Using the spin of an open shell in a 2-RDM bound: 6 electrons in 6 orbitals of FeH₃⁻

FeH₃⁻, trigonal planar at the metal. It lies in the xz plane. Bond lengths in Å: Fe–H2, Fe–H3, Fe–H4 1.60. We keep 6 electrons in 6 localized ROHF/def2-SVP orbitals of the triplet, and freeze the other 24. Filled in the mean field: 1 = dxy(Fe), 2 = σ(Fe–H2). Half filled: 3 = d(Fe), 4 = d′(Fe). Empty: 5 = dxz(Fe), 6 = s(Fe) − s(H2) − s(H3) − s(H4).

H = Σ h_pq E_pq + ½ Σ (pq|rs)(E_pq E_rs − δ_qr E_ps), where E_pq = a_p†a_q + b_p†b_q, and a and b annihilate up and down electrons. Our bounds are for this finite model, defined by these rounded integrals, with h_pq = h_qp, (pq|rs) = (qp|rs) = (rs|pq) and all others zero. All energies are in millihartree.
h11 = −3441, h22 = −2073, h33 = −3373, h44 = −3351, h55 = −3319, h66 = −1283, h23 = −334, h24 = −109, h26 = 19, h34 = 32, h36 = 3, h46 = −325
(11|11) = 895, (11|22) = 331, (11|33) = 815, (11|44) = 832, (11|55) = 799, (11|66) = 345, (22|22) = 539, (22|33) = 342, (22|44) = 333, (22|55) = 343, (22|66) = 297, (33|33) = 872, (33|44) = 790, (33|55) = 817, (33|66) = 340, (44|44) = 866, (44|55) = 774, (44|66) = 344, (55|55) = 836, (55|66) = 342, (66|66) = 293
(12|12) = 2, (13|13) = 33, (14|14) = 24, (15|15) = 33, (16|16) = 4, (23|23) = 20, (24|24) = 4, (25|25) = 6, (26|26) = 44, (34|34) = 36, (35|35) = 18, (36|36) = 6, (45|45) = 35, (46|46) = 25, (56|56) = 10
(11|23) = 85, (11|24) = 23, (11|26) = 20, (11|34) = −17, (11|36) = −5, (11|46) = 103, (22|23) = −10, (22|24) = 12, (22|26) = −90, (22|34) = 8, (22|36) = 10, (22|46) = 16, (33|23) = 95, (33|24) = 27, (33|26) = 15, (33|34) = 1, (33|36) = 1, (33|46) = 97, (44|23) = 83, (44|24) = 26, (44|26) = 20, (44|46) = 107, (55|23) = 87, (55|24) = 27, (55|26) = 17, (55|36) = −1, (55|46) = 94, (66|23) = 12, (66|24) = 6, (66|26) = −16, (66|46) = 16
(12|13) = 4, (12|14) = 1, (12|16) = 2, (13|14) = 9, (13|16) = 1, (14|16) = 3, (23|24) = 5, (23|26) = 13, (23|34) = 3, (23|46) = 14, (24|26) = −2, (24|34) = 6, (24|36) = 2, (24|46) = 7, (25|35) = 2, (25|45) = 4, (25|56) = 4, (26|34) = −1, (26|36) = −6, (26|46) = 2, (34|36) = 8, (35|45) = −1, (35|56) = −1, (45|56) = 8

How cheaply can we narrow the window on the energy E of the lowest triplet, and how much comes from its spin alone? The variational 2-RDM (two-electron reduced density matrix) lower bound, or bootstrap, is a semidefinite program. Its unknowns are the one- and two-body moments (expectation values), and it minimizes ⟨H⟩ under conditions that the true state meets. The moments that it finds, the minimizer, need not be those of any state. They can be taken real, and averaged over spin rotations and the changes of orbitals' signs that leave H unchanged. For an open shell, averaging over rotations makes the program smaller but the bound weaker. We start with the sum rules ⟨N⟩ = 6, ⟨E_pq N⟩ = 6⟨E_pq⟩ and ⟨S²⟩ = 2, and with ⟨O†O⟩ ≥ 0 for every O that removes two electrons (the P condition), adds two (Q) or moves one (G). Our plan from the start is to take the state with Sz = S in place of the average over rotations. In the first step we compare that with some cheap conditions, and then we set a target for the gap. At each later step we try further conditions, going on to larger ones, up to a limit, if none gains much. We shortlist them by their results, and from that list keep the cheapest that meets the target, or else the cheapest that gains at least nine tenths as much as the best.

For orbital 1, say, α1 = a1†a1, β1 = b1†b1, α1′ = 1 − α1, n1 = E11, m1 = 2 − n1, q1 = n1 − 1, S1 is its spin, and s1 and d1 project on single and double occupation. A configuration lists the number of electrons in each orbital. The upper bound comes from a trial state, here the lowest triplet eigenvector, at −9697.877. Its main configurations, with their weights rounded down, are 122100 66.8%, 121200 26.7%, 120120 4.5%, 121020 1.5%, 112101 0.10%, 102102 0.07%. Numbers are computed in floating point unless they are called proved. Proved bounds are rounded outwards. Unproved energies and gains can be off by 1 in their last digit, as we round them so that they add up. Working uses the printed numbers, an expectation value given without working uses the unrounded moments, and a 0 may be a small number rounded.

Step 1. P, Q and G give −9721.511, which leaves a gap of 23.634. We show a few of the moments, rounded, in units of 10⁻³. We mostly pick ones that differ a lot from the trial state's, or that a test below depends on.
moment | meaning | trial state | minimizer
q3 | excess electrons in d(Fe) | 625 | 113
q4 | excess electrons in d′(Fe) | 252 | 69
s1 | dxy(Fe) singly occupied | 1000 | 551
q3n5 | excess electrons in d(Fe) times electrons in dxz(Fe) | −91 | −476
q4n5 | excess electrons in d′(Fe) times electrons in dxz(Fe) | −32 | 177
S1·S5 | spin correlation of dxy(Fe) and dxz(Fe) | 0 | 64
E51² | a pair from dxy(Fe) to dxz(Fe) | 0 | −428
Against the trial state, the minimizer changes the terms of H that move no electrons by −3.21. Among the others, it saves most on moving a pair from dxy(Fe) to dxz(Fe) (−14.13), then a pair from d(Fe) to d′(Fe) (−7.19).

In this step we search separately for inequalities that involve the total spin, and reserve up to two numbered tests for them, even if other kinds of test promise more. To find the other numbered tests, we scan thousands of simple inequalities at the minimizer, and pick a few that it breaks, favouring short ones with a large estimated gain.

(1) While dxy(Fe) holds one electron, the other orbitals have spin ½ or 3/2, to make 1 in all. Then S1·S = ½(S² + S1² − (S − S1)²) is 1 or −½. So S1·S ≤ s1.
⟨S1·S⟩ = ⟨¾ s1 + S1·S2 + S1·S3 + S1·S4 + S1·S5 + S1·S6⟩ = ¾(551) + (−4) + 69 + 87 + 64 + (−4) ≈ 625
⟨s1 − S1·S⟩ = 551 − 625 = −74, which is impossible. The trial state gives 0.1.

(2) An orbital that is empty or doubly occupied acts as a spin ½ (Anderson's pseudospin), which adding a pair flips. W = ¼[(n4 − 1)(n5 − 1) − (E45² + E54²)] is a product of the pseudospins of d′(Fe) and dxz(Fe). It is ¼ or −¾ if neither is singly occupied, and otherwise 0. So W ≤ ¼(1 − s4).
⟨¼(1 − s4) − W⟩ = ⟨¼ + ¼ q4 − ¼ s4 − ¼ q4n5 + ½ E54²⟩ = 250 + ¼(69) − ¼(750) − ¼(177) + ½(−180) = −54.5, which is impossible. The trial state gives 77. Mixing in 54.5/131.5 ≈ 41% of the trial state would repair it, so alone it can close at most that much of the gap.

(3) X = q3 + n5, the electrons in d(Fe) and dxz(Fe) less 1, takes integer values, so X² ≥ X.
⟨X⟩ = ⟨q3 + n5⟩ = 113 + 575 = 688
⟨X²⟩ = ⟨1 + n5 − s3 + 2 d5 + 2 q3n5⟩ = 1000 + 575 − 501 + 2(198) + 2(−476) = 518
⟨½X(X − 1)⟩ = ½(518) − ½(688) = −85, which is impossible. The trial state gives 16. So alone it can close at most 85/101 ≈ 84% of the gap.

Erdahl's T1 condition is ⟨O†O + OO†⟩ ≥ 0 for any sum O of products of three annihilators. The three-body terms cancel. T2 is like T1, but for products of a creator followed by two annihilators. T2′ extends T2 by letting each of its two squares add its own single annihilators, on any of the same orbitals, to O. Braces limit O to some orbitals. Three sets in braces give the orbitals for each of O's three factors. Doublet or quartet limits O to that spin. We can ask that a few orbitals have a positive reduced density matrix, with only the electron numbers and spins that the other orbitals can complete. Its higher moments are new unknowns, shared with any other condition on those orbitals.
A condition's cost is its number of Lagrange multipliers: one for an equation or inequality, and r(r + 1)/2 for each spin block with r rows, which makes 2034 for P, Q and G. Its least eigenvalue is that of its matrix at the current minimizer, in the moments' units, with a row for each distinct product of operators. Its gain is the rise in the bound when we add it and solve again. A density matrix has a row for each allowed state. Higher moments are chosen to make the least eigenvalue as large as possible, even where kept conditions share them.
Instead of averaging over rotations, we can take the member |ψ⟩ of the multiplet with Sz = S. Its up and down moments are then separate unknowns, the sum rules say that N↑ − 4, N↓ − 2 and S₊ = Σ a_p†b_p annihilate it, and each block has one change in Sz instead of one spin.
To search for good orbitals for a type of condition, we estimate the gains of many choices, solve with up to three of the most promising, and list the best. Other candidates may just take the orbitals of a numbered test. In all we solve with 14 conditions, and list 11.
condition | cost | least eigenvalue | gain
(1) alone | 1 | – | 0.260
(3) alone | 1 | – | 2.533
(2) alone | 1 | – | 0.307
(1) for every choice of orbitals | 6 | – | 0.320
density matrix of {3,5} | 15 | −11 | 2.635
density matrix of {4,5} | 15 | −27 | 0.667
quartet T2 on {1,2,3,4,6}†{2,6}{3,6} | 120 | −3.8 | 1.122
T1 on {1,5}{1,3,4}{1,3,4} | 130 | −118 | 5.374
T1 on {1,3,4,5} | 220 | −118 | 7.023
T2′ on {3,4,5}†{3,5}{3,4,5} | 510 | −156 | 6.048
P, Q and G for Sz = S | 5772 | – | 23.020
Taking Sz = S gains most in this table, but we put a low cap on the others' cost. Adding all of T1 instead would gain 10.605 at a cost of 2695. As planned, we take Sz = S from now on, and the gap falls to 0.614. We set a target of 0.05.

Step 2. The unit is now 10⁻⁵.
moment | meaning | trial state | minimizer
q3 | excess electrons in d(Fe) | 62498 | 61239
m2n6 | holes in σ(Fe–H2) times electrons in orbital 6 | 570 | 811
α3 − β3 | spin density of d(Fe) | 28412 | 28951
α4 − β4 | spin density of d′(Fe) | 71459 | 70731
S1·S4 | spin correlation of dxy(Fe) and d′(Fe) | 17878 | 17641

The negative eigenvalues of the whole T1 matrix, over spin orbitals, add up to −1310 in those units, with most weight on products of the orbitals 246 (13%), 256 (13%), 236 (11%) and 226 (7%). Those of T2 add up to −6213, led by 4†26 (9%), 3†26 (7%), 6†26 (5%) and 6†46 (5%).

(4) X = α1 + β2′ + α4 − β6 − 1 takes integer values, so X(X − 1) ≥ 0.
⟨½X(X − 1)⟩ = ⟨1 − α1 − β2′ − α4 + 2 β6 + α1β2′ + α1α4 − α1β6 + β2′α4 − β2′β6 − α4β6⟩ = 100000 − 99954 − 257 − 98134 + 2(213) + 231 + 98095 − 206 + 56 − 183 − 108 = −34, which is impossible. The trial state gives 13.8. So alone it can close at most 34/47.8 ≈ 71% of the gap.

(5) This tests the amplitude for moving a pair from σ(Fe–H2) to d′(Fe) with the T1 operators u = a2b2a6 and v = a4b4a6, writing (u,v) for ⟨u†v + vu†⟩.
(u,u) = ⟨α2β2α6 + α2′β2′α6′⟩ = ⟨α6 + α2′β2′ − α2′α6 − β2′α6⟩ = 286 + 154 − 219 − 228 = −7, which is already impossible
(v,v) = ⟨α4β4α6 + α4′β4′α6′⟩ = ⟨1 − α4 − β4 − α6 + α4β4 + α4α6 + β4α6⟩ = 100000 − 98134 − 27403 − 286 + 27171 + 105 + 103 = 1556
(u,v) = ⟨a4†b4†b2a2⟩ = 129
For O = 13u − v, (O,O) = 169(−7) + 1556 − 26(129) = −2981, which is impossible. The trial state gives 3327. So alone it can close at most 2981/6308 ≈ 47% of the gap.

Spin-resolved P, Q and G count only the part of O|ψ⟩ whose spin equals its Sz = M ≥ 0. With O′ = [S₊, O] and O″ = [S₊, O′], its squared norm is ⟨O†O⟩ − ⟨O′†O′⟩/(2M + 2) + ⟨O″†O″⟩/(2(2M + 2)(2M + 3)).
We solve with 14 conditions, and list 10.
condition | cost | least eigenvalue | gain
(5) alone | 1 | – | 0.012
(4) alone | 1 | – | 0.006
(5) with any coefficients | 3 | −17 | 0.013
T1 on {2,4,6} | 92 | −41 | 0.093
density matrix of {2,4,6} | 205 | – | 0.313
T1 on {2,6}{4,6}{2,3,6} | 326 | −69 | 0.193
T2 on {3,4,6}†{2}{2,4,6} | 504 | −98 | 0.131
spin-resolved P | 906 | −46 | 0.031
spin-resolved Q | 906 | −52 | 0.016
spin-resolved G | 3960 | −62 | 0.149
We keep the density matrix of {2,4,6}, and the gap falls to 0.301.

Step 3. The unit is now 10⁻⁴.
moment | meaning | trial state | minimizer
s1 | dxy(Fe) singly occupied | 10000 | 9976
s3 | d(Fe) singly occupied | 2843 | 2866
α1 − β1 | spin density of dxy(Fe) | 9999 | 9966
α5 − β5 | spin density of dxz(Fe) | 0 | 33
E32 | an electron from σ(Fe–H2) to d(Fe) | 63 | 69

The negative eigenvalues of T1 add up to −124, led by 256 (11%), 246 (10%), 335 (7%) and 236 (7%). Those of T2 add up to −491, led by 3†26 (6%), 2†16 (4%), 6†26 (3%) and 5†26 (3%).

(6) This tests the amplitude for moving an electron from d(Fe) to orbital 6 with the T1 operators u = a3b3a5, v = a3b5a6 and w = b3a4a5.
(u,u) = ⟨α3β3α5 + α3′β3′α5′⟩ = ⟨1 − α3 − β3 − α5 + α3β3 + α3α5 + β3α5⟩ = −2, which is already impossible
(v,v) = ⟨α3β5α6 + α3′β5′α6′⟩ = ⟨1 − α3 − β5 − α6 + α3β5 + α3α6 + β5α6⟩ = 17
(w,w) = ⟨β3α4α5 + β3′α4′α5′⟩ = ⟨1 − β3 − α4 − α5 + β3α4 + β3α5 + α4α5⟩ = 9
(u,v) = ⟨a6†b5†b3a5⟩ = 6
(u,w) = ⟨a4†a3 − a4†a3β3 − a4†a3α5⟩ = 4
(v,w) = 0
For O = 3u − v − w, (O,O) = 9(−2) + 17 + 9 − 6(6) − 6(4) + 2(0) = −52, which is impossible. The trial state gives 2.9.

We solve with 15 conditions, and list 11.
condition | cost | least eigenvalue | gain
(6) alone | 1 | – | 0.006
(6) with any coefficients | 6 | −4.6 | 0.006
T1 on {2,3,6} | 92 | −2.5 | 0.015
T2 on {2,3}†{2,6}{2,6} | 116 | −2.7 | 0.004
T1 on {6}{2,3}{2,3,4} | 144 | −3.1 | 0.034
density matrix of {2,3,6} | 205 | – | 0.106
T1 on {2,6}{4,6}{2,3,6} | 326 | −3.6 | 0.067
density matrices of {1,2,4}, {1,2,6} and {2,3,6} | 615 | – | 0.125
spin-resolved Q | 906 | −5.4 | 0.012
spin-resolved P | 906 | −3.3 | 0.011
spin-resolved G | 3960 | −7.0 | 0.050
We keep the density matrices of {1,2,4}, {1,2,6} and {2,3,6}, and the gap falls to 0.176.

Step 4. The unit is now 10⁻⁵.
moment | meaning | trial state | minimizer
s1 | dxy(Fe) singly occupied | 100000 | 99818
m2n5 | holes in σ(Fe–H2) times electrons in dxz(Fe) | 109 | 312
α1 − β1 | spin density of dxy(Fe) | 99993 | 99770
α5 − β5 | spin density of dxz(Fe) | 0 | 142
E42E63 | electrons from σ(Fe–H2) to d′(Fe) and from d(Fe) to orbital 6 | −477 | −659
Against the trial state, the minimizer changes the terms of H that move no electrons by +0.285. Among the others, it saves most on moving two electrons from σ(Fe–H2) and d′(Fe) to d(Fe) and orbital 6 (−0.082), then an electron from d′(Fe) to orbital 6 (−0.078), then an electron from σ(Fe–H2) to orbital 6 (−0.059).

The negative eigenvalues of T1 add up to −732, led by 246 (10%), 256 (8%), 335 (7%) and 345 (6%). Those of T2 add up to −2961, led by 3†26 (5%), 5†26 (3%), 4†35 (3%) and 4†26 (3%).

(7) This tests the amplitude for moving an electron from σ(Fe–H2) to orbital 6 with the T1 operators u = a4a5b6, v = a2b3a5, w = a2b4a5 and x = a2a5b6.
(u,u) = ⟨α4α5β6 + α4′α5′β6′⟩ = ⟨1 − α4 − α5 − β6 + α4α5 + α4β6 + α5β6⟩ = 22
(v,v) = ⟨α2β3α5 + α2′β3′α5′⟩ = ⟨α2′ − α2′β3 − α2′α5 + β3α5⟩ = 66
(w,w) = ⟨α2β4α5 + α2′β4′α5′⟩ = ⟨α2′ − α2′β4 − α2′α5 + β4α5⟩ = 210
(x,x) = ⟨α2α5β6 + α2′α5′β6′⟩ = ⟨α2′ − α2′α5 − α2′β6 + α5β6⟩ = 44
(u,v) = ⟨−a4†b6†b3a2⟩ = 48
(u,w) = ⟨−a4†b6†b4a2⟩ = 81
(u,x) = ⟨−a4†a2 + a4†a2α5 + a4†a2β6⟩ = 6
(v,w) = ⟨−b4†b3α2′ + b4†b3α5⟩ = 31
(v,x) = ⟨b6†b3α2′ − b6†b3α5⟩ = 7
(w,x) = ⟨b6†b4α2′ − b6†b4α5⟩ = −10
For O = 7u − 3v − 2w − x, (O,O) = 49(22) + 9(66) + 4(210) + 44 − 42(48) − 28(81) − 14(6) + 12(31) + 6(7) + 4(−10) = −1438, which is impossible. The trial state gives 922.

(8) X = α5 + β6 − β2′ takes integer values, so X(X − 1) ≥ 0.
⟨½X(X − 1)⟩ = ⟨β2′ − β2′α5 − β2′β6 + α5β6⟩ = 230 − 145 − 136 + 42 = −9, which is impossible. The trial state gives 65.

We solve with 27 conditions, and list 12. From a long list like this one we also drop some at random, but never the best of all.
condition | cost | least eigenvalue | gain
(8) for every choice of orbitals | 60 | – | 0.000
density matrix of {2,3,6} | 205 | – | 0.000
density matrix of {2,5,6} | 205 | – | 0.006
T2′ on {1,2} | 216 | 12 | 0.000
T1 on {5}{2,4}{3,4,6} | 302 | −37 | 0.010
T1 on {2,3,4,6} | 620 | −36 | 0.047
spin-resolved P | 906 | −18 | 0.007
spin-resolved Q | 906 | −17 | 0.002
T2 on {3,4,6}†{2,4}{2,4,6} | 1212 | −22 | 0.006
T1 on {2,3,4,5,6} | 2660 | −65 | 0.094
T2 on {3,4,6}†{2,4}{2,3,4,6} | 2892 | −42 | 0.022
spin-resolved G | 3960 | −58 | 0.024
The last addition has cut the gain of the density matrix of {2,3,6} from 0.106 to 0.000. We keep T1 on {2,3,4,5,6}, and the gap falls to 0.082.

Step 5.
moment | meaning | trial state | minimizer
q1 | excess electrons in dxy(Fe) | 0 | 113
s1 | dxy(Fe) singly occupied | 100000 | 99804
α1 − β1 | spin density of dxy(Fe) | 99993 | 99766
α5 − β5 | spin density of dxz(Fe) | 0 | 155
E64 | an electron from d′(Fe) to orbital 6 | −244 | −234

The negative eigenvalues of T1 add up to −109, led by 144 (10%), 116 (8%), 134 (6%) and 335 (6%). Those of T2 add up to −566, led by 4†26 (6%), 6†26 (5%), 3†26 (4%) and 6†46 (4%).

We solve with 13 conditions, and list 11.
condition | cost | least eigenvalue | gain
T1 on {2,3,4,6} | 620 | 0 | 0.000
density matrices of {1,2,3}, {1,2,5}, {2,3,4} and {3,4,6} | 820 | – | 0.007
spin-resolved Q | 906 | −0.36 | 0.000
spin-resolved P | 906 | −2.8 | 0.002
T1 on {1,3,4,5,6} | 2660 | −12 | 0.006
T2 on {3,4,6}†{2,6}{2,3,4,6} | 2892 | −13 | 0.012
spin-resolved G | 3960 | −9.7 | 0.008
T2 on {2,3,4,6}†{2,3,6}{2,3,4,6} | 7740 | −15 | 0.020
all of T1 | 8610 | −16 | 0.020
T2′ on {1,2,3,4,6}†{2,4,6}{1,2,4,6} | 14270 | −17 | 0.018
T2′ on {1,2,3,4,6}†{1,2,4,6}{1,2,3,4,6} | 35130 | −46 | 0.062
We keep T2′ on {1,2,3,4,6}†{1,2,4,6}{1,2,3,4,6}, and the gap falls to 0.020.

That meets the target. All three spin-resolved conditions, in place of our additions, would leave 0.452. Leaving out each addition in turn would lose 0.000, 0.001, 0.010 and 0.062. So T1 on {2,3,4,5,6}, the costliest that the target can spare, could now be dropped, which would save 2660 and leave a gap of 0.030. For comparison, P, Q and G for Sz = S would leave 0.139 with all of T1 at a cost of 8610, or 0.005 with all of T2′ at a cost of 109632.

For the conditions that we kept, the Lagrange multipliers write H as a constant plus terms with nonnegative expectation values (a sum-of-squares certificate, too long to print). Rounding them and the trial state, checking in exact arithmetic and rounding the result outwards proves −9697.898 ≤ E ≤ −9697.876.
Evaluating the certificate in the trial state shows where the remaining gap is, rounded so as to add up: 0.004 in P, 0.001 in Q, 0.007 in G, 0.003 in T1 on {2,3,4,5,6} and 0.005 in T2′ on {1,2,3,4,6}†{1,2,4,6}{1,2,3,4,6}. The other conditions have under 0.001 each.